Young-diagram inequalities for the SU(4) chain of bow ties

For each n ∈ ℤ, the sites aₙ, bₙ, cₙ, dₙ and fₙ have four states (colours), P swaps two sites, and

H = Σₙ [4 [P(aₙ, cₙ) + P(bₙ, cₙ) + P(cₙ, dₙ) + P(cₙ, fₙ)] + 3 [P(aₙ, bₙ) + P(dₙ, fₙ) + P(dₙ, aₙ₊₁) + P(fₙ, bₙ₊₁)]].

Bound the ground-state energy per cell, e, in exact rationals.

Bounds and percentage ranges are rounded outwards (lower ends down, upper ends up), but values after ≈ are rounded to the nearest. The gap and percentages come from the printed bounds.

Averaged over n, let x = ⟨P(aₙ, cₙ) + P(bₙ, cₙ) + P(cₙ, dₙ) + P(cₙ, fₙ)⟩/4, y = ⟨P(aₙ, bₙ) + P(dₙ, fₙ)⟩/2 and z = ⟨P(dₙ, aₙ₊₁) + P(fₙ, bₙ₊₁)⟩/2, so that e = 16x + 6y + 6z. A block here is two groups of sites, with one coupling inside each and one between them. The sum P(A) of all swaps in a group equals Σ(column − row) over the boxes of its Young diagram, which has at most four rows and is written by row lengths. The swaps across are P(A; B) = P(A ∪ B) − P(A) − P(B), and α⊗β → γ gives the diagrams of A, B and A ∪ B. A block's lowest level, averaged over its images under the lattice's symmetries, is a linear inequality on the means, and a linear program combines these.

Single bonds give x ≥ −1, y ≥ −1 and z ≥ −1, so e ≥ −16 − 6 − 6 = −28. Such blocks of three or four gain nothing in x, y and z alone.

Blocks of five sites:
- P(a₁, b₁, d₁, f₁; c₁) is least for [211]⊗[1] → [2111], at −5 + 2 = −3, so x ≥ −3/4 (the last optimum had −1).
Then e = 16x + 6y + 6z ≥ −12 − 6 − 6 = −24. An optimal point is x = −3/4, y = −1, z = −1. Such blocks of six gain nothing in x, y and z alone.

Bring in the uncoupled p = ⟨P(cₙ, aₙ₊₁) + P(cₙ, bₙ₊₁) + P(dₙ, cₙ₊₁) + P(fₙ, cₙ₊₁)⟩/4, which must cancel in the end:
- P(c₁, f₁, a₂, c₂; d₁, b₂) is least for [211]⊗[2] → [2211], at −5 + 2 − 1 = −4, tied with [22]⊗[11] → [2211], [22]⊗[2] → [222] and [31]⊗[11] → [3111], so x + y + z + p ≥ −2.
- 2P(c₁, a₂; d₁) − P(c₁, a₂) is least for [11]⊗[1] → [111], at 2(−3 + 1) − (−1) = −3, tied with [2]⊗[1] → [21], so 2x + 2z − p ≥ −3.
Then e = 10x + 2(x + y + z + p) + 2(2x + 2z − p) + 4y ≥ −15/2 − 4 − 6 − 4 = −43/2 = −21.5. An optimal point is x = −3/4, y = −1, z = −7/12, p = 1/3.

Bring in the uncoupled q = ⟨P(dₙ, bₙ₊₁) + P(fₙ, aₙ₊₁)⟩/2, which must cancel in the end:
- 3P(c₁, f₁, a₂; d₁) − P(c₁, f₁, a₂) is least for [111]⊗[1] → [1111], at 3(−6 + 3) − (−3) = −6, tied with [21]⊗[1] → [211] and [3]⊗[1] → [31], so 2x + 3y + 3z − p − q ≥ −6.
- 2P(d₁, f₁, a₂, b₂; c₁, c₂) + 3P(d₁, f₁, a₂, b₂) is least for [1111]⊗[11] → [2211], at 2(−5 + 6 + 1) + 3×(−6) = −14, tied with [1111]⊗[2] → [3111] and [211]⊗[2] → [2211], so 4x + 3y + 3z + 4p + 3q ≥ −7.
Then e = (76/7)x + (9/7)(2x + 3y + 3z − p − q) + (3/7)(4x + 3y + 3z + 4p + 3q) + (3/7)(2x + 2z − p) + (6/7)y ≥ −57/7 − 54/7 − 3 − 9/7 − 6/7 = −21. An optimal point is x = −3/4, y = −1, z = −1/2, p = 1/2, q = −1/2.

All two-group blocks of up to six among seven consecutive sites (ordered a₁, b₁, c₁, d₁, f₁, a₂, …), with 12 unknowns, stay at −21. The uncoupled p and q were picked with hindsight, by trying subsets of the means in this program's certificate.

From above, take products of antisymmetrized blocks. A swap is −1 inside one, and between blocks its mean is the chance of equal colours. Periods of 1 and 2 cells were searched.
- Single sites, repeated every cell: give colour 1 to a₁, f₁, colour 2 to b₁, d₁ and colour 3 to c₁. Then x = 0, y = 0 and z = 0, so e ≤ 0.
- Pairs, repeated every two cells: antisymmetrize a₁c₁ in colours {1, 2}, d₁f₁ in colours {3, 4}, a₂b₂ in colours {1, 2} and c₂d₂ in colours {3, 4}; give colour 1 to f₂ and colour 3 to b₁. Then x = (6×0 − 2×1)/8 = −1/4, y = (2×0 − 2×1)/4 = −1/2 and z = 0, so e ≤ −7.
- Up to four sites, repeated every two cells: antisymmetrize a₁b₁c₁ in colours {1, 2, 3}, d₁f₁a₂b₂ in a singlet and c₂d₂f₂ in colours {1, 2, 4}. Then x = (−4×1 + 4×1/4)/8 = −3/8, y = −1 and z = (−2×1 + 2×2/9)/4 = −7/18, so e ≤ −43/3 ≈ −14.3333.

Numerically, weighted clusters of 8 sites certify e ≥ −19.990 (0.4 s for the best cluster tried), and a matrix-product state of bond dimension 32 certifies e ≤ −17.934 (7 s). The gap between the rational bounds −21 and −43/3 is 6.67, about 27% of the best upper bound's depth below the infinite-temperature energy of 7. By the numerical bounds, the rational lower bound's own error is 15 to 46% of that gap.

The matrix-product state has x = −0.707, y = −0.913, z = −0.192, p = 0.295 and q = 0.219 (uncertified).